A local average in the hard-core lattice gas on the triangular lattice

The infinite triangular lattice has a site at each integer (x,y). Bonds join sites that differ by (1,0), (0,1) or (1,−1). Each site holds n = 0 or 1 particles. The Boltzmann weight has a factor (1 − nᵢnⱼ) for each bond and (1/3)^nᵢ for each site. Bound ⟨nᵢ⟩ on site (0,0), averaged over the lattice's symmetries, in any periodic Gibbs state.

Bounds are rounded outwards (lower ones down, upper ones up), and the gaps between them come from the printed numbers.

Averaging over lattice symmetries keeps a state Gibbs. In a Gibbs state any finite set of free sites has Boltzmann probabilities given its boundary (the Dobrushin–Lanford–Ruelle equations), but the boundary's distribution is unknown. So any quantity's average lies between its least and greatest conditional mean, and terms that average to zero by symmetry may be added to it first. The tables give these conditional means, with one boundary state for each distinct row of means, and in each ⟨X⟩ is the wanted average. Boundary states that break an exclusion, or leave the free sites no allowed state, cannot occur and are left out.

Let site 0 = (0,0) be free, with the boundary 1 = (1,0), 2 = (−1,0), 3 = (0,1), 4 = (0,−1), 5 = (1,−1), 6 = (−1,1). Take X = n₀ and Y = (n₁ + n₂ + n₃ + n₄ + n₅ + n₆)/6. By symmetry ⟨X⟩ = ⟨Y⟩.
boundary | odds 0:1 | X | Y | X − (3/5)(X − Y) | X − (1/3)(X − Y)
000000 | 3:1 | 1/4 | 0 | 1/10 | 1/6
000001 | 1:0 | 0 | 1/6 | 1/10 | 0.056
000011 | 1:0 | 0 | 1/3 | 0.200 | 0.111
011010 | 1:0 | 0 | 1/2 | 0.300 | 1/6
X − (3/5)(X − Y) is least at 000000 and 000001, so ⟨X⟩ ≥ 1/10. X − (1/3)(X − Y) is greatest at 000000 and 011010, so ⟨X⟩ ≤ 1/6.

Let sites 0 = (0,0) and 1 = (0,1) be free, with the boundary 2 = (1,0), 3 = (−1,0), 4 = (0,−1), 5 = (1,−1), 6 = (−1,1), 7 = (1,1), 8 = (0,2), 9 = (−1,2). Take X = (n₀ + n₁)/2, Y = (n₂ + n₃ + n₄ + n₅ + n₆ + n₇ + n₈ + n₉)/8 and V = (n₂ + n₆)/2. By symmetry ⟨X⟩ = ⟨Y⟩ and ⟨X⟩ = ⟨V⟩.
boundary | odds 00:01:10 | X | Y | V | X − (2/5)(X − Y) − (1/10)(X − V) | X − (2/9)(X − Y) − (1/27)(X − V)
00000000 | 3:1:1 | 1/5 | 0 | 0 | 1/10 | 4/27
00000001 | 3:0:1 | 1/8 | 1/8 | 0 | 0.113 | 0.120
00000101 | 3:0:1 | 1/8 | 1/4 | 0 | 0.163 | 4/27
00001000 | 1:0:0 | 0 | 1/8 | 1/2 | 1/10 | 0.046
00001010 | 1:0:0 | 0 | 1/4 | 1/2 | 0.150 | 0.074
00010001 | 1:0:0 | 0 | 1/4 | 0 | 1/10 | 0.056
00010101 | 1:0:0 | 0 | 3/8 | 0 | 0.150 | 0.083
00011010 | 1:0:0 | 0 | 3/8 | 1/2 | 0.200 | 0.102
01010101 | 1:0:0 | 0 | 1/2 | 0 | 0.200 | 0.111
10001000 | 1:0:0 | 0 | 1/4 | 1 | 0.200 | 0.093
10001010 | 1:0:0 | 0 | 3/8 | 1 | 0.250 | 0.120
10101010 | 1:0:0 | 0 | 1/2 | 1 | 0.300 | 4/27
X − (2/5)(X − Y) − (1/10)(X − V) is least at 00000000, 00001000 and 00010001, so ⟨X⟩ ≥ 1/10. X − (2/9)(X − Y) − (1/27)(X − V) is greatest at 00000000, 00000101 and 10101010, so ⟨X⟩ ≤ 4/27.

Using every such identity gives a linear program for the boundary states' probabilities. Each row below adds one set of free sites, which replaces any that it contains. Gaps are relative to |⟨nᵢ⟩|, which is 0.114 at the last row's midpoint.
region added | unknowns | ⟨nᵢ⟩ ≥ | ⟨nᵢ⟩ ≤ | gap | time
each single site | 5 | 0.100 | 0.167 | 59% | 0.02 s
(0,0), (0,1) | 20 | 0.100 | 0.120 | 18% | 0.03 s
(0,0), (1,0), (0,1) | 18 | 0.100 | 0.118 | 16% | 0.04 s
(0,0), (0,1), (0,2) | 58 | 0.1117 | 0.1171 | 4.7% | 0.1 s
(1,−1), (0,0), (1,0), (0,1) | 80 | 0.1124 | 0.1171 | 4.1% | 0.1 s
(0,0), (1,0), (0,1), (1,1), (0,2) | 106 | 0.1128 | 0.1171 | 3.8% | 0.2 s
(0,0), (1,0), (2,0), (0,1), (1,1), (0,2) | 60 | 0.1128 | 0.1171 | 3.8% | 0.1 s
(1,−1), (2,−1), (0,0), (1,0), (2,0), (0,1), (1,1) | 107 | 0.1130 | 0.1171 | 3.6% | 0.3 s
(1,−1), (2,−1), (0,0), (1,0), (2,0), (0,1), (1,1), (0,2) | 271 | 0.11301 | 0.11393 | 0.81% | 1 s
(2,−2), (1,−1), (2,−1), (0,0), (1,0), (2,0), (0,1), (1,1), (0,2) | 235 | 0.11331 | 0.11392 | 0.54% | 0.8 s

In row 9, the range is [0.0756, 0.2501] from one region and its own symmetries alone, [0.1117, 0.1173] with identities between single sites and [0.1129, 0.1142] with some of those between pairs. Using translations as the only lattice symmetry gives [0.1130, 0.1152]. The largest shifts, in total variation, that each neighbour alone can cause in a site's distribution sum to as much as 6×1/4 = 1.50, so Dobrushin's criterion does not apply. With the weight (1/3)^(nᵢ) changed to w^(nᵢ), row 9 gives [0.0698, 0.0700] at w = 1/8, [0.0900, 0.0904] at w = 1/5, [0.1307, 0.1329] at w = 1/2 and [0.1425, 0.1462] at w = 2/3.